Half molecule, half atom: a lower bound for masses 1, 0.8 and 1/2 and charges −1, −1 and 1

In the 3D continuum (ħ = 1), three particles with masses 1, 0.8 and 1/2 and charges −1, −1 and 1 have
H = p₁²/2 + 5p₂²/8 + p₃² + 1/r₁₂ − 1/r₁₃ − 1/r₂₃.
E is the bottom of the spectrum at zero total momentum.

Final and intermediate bounds are rounded outwards (lower ones down, upper ones up), with their coefficients and those of P rounded in the safe direction. Gaps come from the printed bounds.

1. The split. H is the sum of a molecule with 1 and 2 fixed and an atom with 3 fixed, so E is at least the sum of their lowest energies:
H′ = p₃² + 0.66(1.05/r₁₂ − 1/r₁₃ − 1/r₂₃),
H″ = p₁²/2 + 5p₂²/8 + 0.307/r₁₂ − 0.34/r₁₃ − 0.34/r₂₃.
By scaling, H′ is at least (1/2)·0.66² times the least value of ε + 1.05/R, where ε is the lowest level of h = −∇²/2 − 1/r₁ − 1/r₂ with centres R apart.

2. The molecule at a few distances. Put ξ = (r₁ + r₂)/R, η = (r₂ − r₁)/R, x = η² and ψ = (ξ + c)^σ·e^(−pξ)P(x), with σ = 2R/(2p) − 1. Then hψ/ψ + 2p²/R² = (GP/P − f)/(2r₁r₂), where y = 1/(ξ + c),
f = σ[2pc + σ + 1 − 2(p(c² − 1) + cσ)y + (σ − 1)(c² − 1)y²] and GP = (1 − x)(p²P − 2P′ − 4xP″) + 4xP′.
By Barta's inequality, P > 0 and GP ≥ P·max f prove that h is at least −2p²/R². P comes from the power series, and a polynomial is nonnegative on [0, 1] if its coefficients' running sums are.
R = 1.6, p = 1.25: σ = 3.2/2.5 − 1 = 0.28, and c = 0.9 gives f ≤ 0.989 − 0.008y + 0.039y² ≤ 0.996 for 0 < y ≤ 1/1.9. P = 1 + 0.283x + 0.024x² has GP − 0.996P = 0.0005 + 0.0078195x + 0.0514085x² − 0.0375x³ ≥ 0. So R²ε ≥ −3.125.
R = 3.6, p = 2.35: σ = 7.2/4.7 − 1 ≈ 0.53191, and c = 0.9 gives f ≤ 3.065 − 0.034y + 0.048y² ≤ 3.065 for 0 < y ≤ 1/1.9. P = 1 + 1.22x + 0.4x² has GP − 3.065P = 0.0175 − 0.00435x + 2.24555x² − 2.209x³ ≥ 0. So R²ε ≥ −11.045.
R = 8.5, p = 4.78: σ = 17/9.56 − 1 ≈ 0.77824, and c = 0.9 gives f ≤ 8.080 + 0.324y + 0.033y² ≤ 8.260 for 0 < y ≤ 1/1.9. P = 1 + 7.29x + 10.6x² + 6.67x³ + 2.41x⁴ has GP − 8.260P = 0.0084 + 0.041036x − 0.027796x² + 0.291588x³ + 56.279216x⁴ − 55.064644x⁵ ≥ 0. So R²ε ≥ −45.6968.

3. Between them. R²ε is concave, since in units of R the operator R²h is linear in R. So it lies above its chords, and for U = ε + 1.05/R:
R ≤ 0.75: the united atom gives R²ε ≥ −2R², and U ≥ −0.6.
0.75 to 1.6: R²ε ≥ 0.639 − 2.353R, so U ≥ 0.639/R² − 1.303/R ≥ −0.665, with the minimum at R ≈ 0.981.
1.6 to 3.6: R²ε ≥ 3.211 − 3.96R, so U ≥ 3.211/R² − 2.91/R ≥ −0.660, with the minimum at R ≈ 2.21.
3.6 to 8.5: R²ε ≥ 14.414 − 7.072R, so U ≥ 14.414/R² − 6.022/R ≥ −0.629, with the minimum at R ≈ 4.79.
R ≥ 8.5: ε rises with R (Lieb and Simon), so U ≥ −45.6968/8.5² ≥ −0.633.
So H′ ≥ −(1/2)·0.66²·0.665 ≥ −0.1449.

4. The atom. Without 0.307/r₁₂ the ground state is exp(−0.34r₁₃ − 0.272r₂₃), at −0.0578 − 0.04624 = −0.10404, and the next level is 0.03468 higher. The bare ground state has ⟨r₁₂⟩ = 3/0.68 + 3/0.544 − (3·0.34² + 7·0.34·0.272 + 3·0.272²)/(2·0.612³) ≤ 7.274, so by Cauchy–Schwarz 0.307/r₁₂ is at least 0.307/7.274 times its projector. That lifts this one state and leaves the next level where it is.
H″ ≥ −0.10404 + min(0.307/7.274, 0.03468) ≥ −0.0694. Together, E ≥ −0.1449 − 0.0694 = −0.2143.

5. Bazley's bound on the whole of H. With p₃² dropped, the bare state exp(−r₁₃ − 0.8r₂₃) has ⟨r₁₂⟩ ≤ 2.474, and the same projection gives E ≥ −0.9 + min(1/2.474, 0.3) = −0.6.

6. A trial state. Any state's mean energy bounds E from above. Put r₁₂ = x + y, r₁₃ = x + z, r₂₃ = y + z, with volume r₁₂r₁₃r₂₃ dx dy dz. For the weight exp(−αx − βy − γz), let Π = αβγ. In units of 1/Π³, the overlap (the integral of 1) is 2(α + β + γ)(αβ + αγ + βγ) − 4Π, and the integral of 1/r₁₂ is 2α²β² + (α + β + γ)Π. By parts, ψ = e^(−F) has ⟨p²⟩ = ⟨∇²F⟩/2. Take ψ = exp(−6r₁₃ − r₂₃/2).
ψ² has (α, β, γ) = (12, 1, 13), Π = 156 and overlap 2·26·181 − 4·156 = 8788. 1/r₁₂ gives 2·12² + 4056 = 4344, 1/r₁₃ gives 2·156² + 4056 = 52728 and 1/r₂₃ gives 2·13² + 4056 = 4394.
Then p₁² gives 6·52728 = 316368, p₂² gives (1/2)·4394 = 2197 and p₃² gives 6·52728 + (1/2)·4394 = 318565. The kinetic energy is (1/2)·316368 + (5/8)·2197 + 318565 = 3824977/8 and the net attraction is −4344 + 52728 + 4394 = 52778.
Multiplying the exponents by λ gives ⟨H⟩ ≤ 54.407λ² − 6.0056λ. At λ ≈ 0.05519, E ≤ −6.0056²/(4·54.407) ≤ −0.1657. That fails to prove binding: an atom with the other particle far away does better, E ≤ −1/6 ≤ −0.1666.

Result: −0.2143 ≤ E ≤ −0.1666. Relative to the separate atom's binding, 0.1666, the gaps are 28.6% (molecule plus atom) and 260% (Bazley).

Second case. Three particles with masses 1, 0.8 and 1/2 and charges −1, −1 and 5/4 have
H = p₁²/2 + 5p₂²/8 + p₃² + 1/r₁₂ − 5/(4r₁₃) − 5/(4r₂₃).

1. The split.
H′ = p₃² + 0.825(1/r₁₂ − 1/r₁₃ − 1/r₂₃),
H″ = p₁²/2 + 5p₂²/8 + 0.175/r₁₂ − 0.425/r₁₃ − 0.425/r₂₃.
By scaling, H′ is at least (1/2)·0.825² times the least value of ε + 1/R, where ε is the lowest level of h = −∇²/2 − 1/r₁ − 1/r₂ with centres R apart.

2. The molecule at a few distances.
R = 1.1, p = 0.928: σ = 2.2/1.856 − 1 ≈ 0.18534, and c = 0.92 gives f ≤ 0.5362 − 0.0103y + 0.0232y² ≤ 0.5372 for 0 < y ≤ 1/1.92. P = 1 + 0.16x has GP − 0.5372P = 0.003984 + 0.15065344x − 0.13778944x² ≥ 0. So R²ε ≥ −1.722368.
R = 2.3, p = 1.66: σ = 4.6/3.32 − 1 ≈ 0.38554, and c = 0.9 gives f ≤ 1.687 − 0.024y + 0.046y² ≤ 1.688 for 0 < y ≤ 1/1.9. P = 1 + 0.53x + 0.08x² has GP − 1.688P = 0.0076 + 0.030228x + 0.22494x² − 0.220448x³ ≥ 0. So R²ε ≥ −5.5112.
R = 4.3, p = 2.68: σ = 8.6/5.36 − 1 ≈ 0.60448, and c = 0.9 gives f ≤ 3.886 − 0.042y + 0.046y² ≤ 3.886 for 0 < y ≤ 1/1.9. P = 1 + 1.64x + 0.67x² + 0.12x³ has GP − 3.886P = 0.0164 + 0.023696x + 0.229452x² + 0.62336x³ − 0.861888x⁴ ≥ 0. So R²ε ≥ −14.3648.
R = 9.3, p = 5.15: σ = 18.6/10.3 − 1 ≈ 0.80583, and c = 0.926 gives f ≤ 9.141 − 0.019y + 0.023y² ≤ 9.141 for 0 < y ≤ 1/1.926. P = 1 + 8.69x + 14.7x² + 10.6x³ + 4.3x⁴ + 1.14x⁵ has GP − 9.141P = 0.0015 + 0.262735x + 1.027525x² − 1.23685x³ + 0.60195x⁴ + 31.16816x⁵ − 30.23565x⁶ ≥ 0. So R²ε ≥ −53.045.

3. Between them. R²ε is concave, since in units of R the operator R²h is linear in R. So it lies above its chords, and for U = ε + 1/R:
R ≤ 0.73: the united atom gives R²ε ≥ −2R², and U ≥ −0.631.
0.73 to 1.1: R²ε ≥ 0.229 − 1.775R, so U ≥ 0.229/R² − 0.775/R ≥ −0.632, with the minimum at R = 0.73.
1.1 to 2.3: R²ε ≥ 1.751 − 3.158R, so U ≥ 1.751/R² − 2.158/R ≥ −0.665, with the minimum at R ≈ 1.62.
2.3 to 4.3: R²ε ≥ 4.670 − 4.427R, so U ≥ 4.670/R² − 3.427/R ≥ −0.629, with the minimum at R ≈ 2.73.
4.3 to 9.3: R²ε ≥ 18.904 − 7.737R, so U ≥ 18.904/R² − 6.737/R ≥ −0.601, with the minimum at R ≈ 5.61.
R ≥ 9.3: ε rises with R (Lieb and Simon), so U ≥ −53.045/9.3² ≥ −0.614.
So H′ ≥ −(1/2)·0.825²·0.665 ≥ −0.2264.

4. The atom. Without 0.175/r₁₂ the ground state is exp(−0.425r₁₃ − 0.34r₂₃), at −0.0903125 − 0.07225 = −0.1625625, and the next level is 0.0541875 higher. The bare ground state has ⟨r₁₂⟩ = 3/0.85 + 3/0.68 − (3·0.425² + 7·0.425·0.34 + 3·0.34²)/(2·0.765³) ≤ 5.820, so by Cauchy–Schwarz 0.175/r₁₂ is at least 0.175/5.820 times its projector.
H″ ≥ −0.1625625 + min(0.175/5.820, 0.0541875) ≥ −0.1325. Together, E ≥ −0.2264 − 0.1325 = −0.3589.

5. Bazley's bound on the whole of H. With p₃² dropped, the bare state exp(−5r₁₃/4 − r₂₃) has ⟨r₁₂⟩ ≤ 1.979, and the same projection gives E ≥ −45/32 + min(1/1.979, 15/32) = −0.9375.

6. A trial state. Take ψ = exp(−3r₁₃/2 − r₂₃).
ψ² has (α, β, γ) = (3, 2, 5), Π = 30 and overlap 2·10·31 − 4·30 = 500. 1/r₁₂ gives 2·6² + 300 = 372, 1/r₁₃ gives 2·15² + 300 = 750 and 1/r₂₃ gives 2·10² + 300 = 500.
Then p₁² gives (3/2)·750 = 1125, p₂² gives 500 and p₃² gives (3/2)·750 + 500 = 1625. The kinetic energy is (1/2)·1125 + (5/8)·500 + 1625 = 2500 and the net attraction is −372 + (5/4)·750 + (5/4)·500 = 2381/2.
Multiplying the exponents by λ gives ⟨H⟩ ≤ 5λ² − 2.381λ. At λ = 0.2381, E ≤ −2.381²/(4·5) ≤ −0.2834.

Result: −0.3589 ≤ E ≤ −0.2834. Relative to the trial state's total binding, 0.2834, the gaps are 26.6% (molecule plus atom) and 231% (Bazley). A large basis gives −0.3029 (uncertified), 0.056 above the lower bound and 0.0195 below the upper.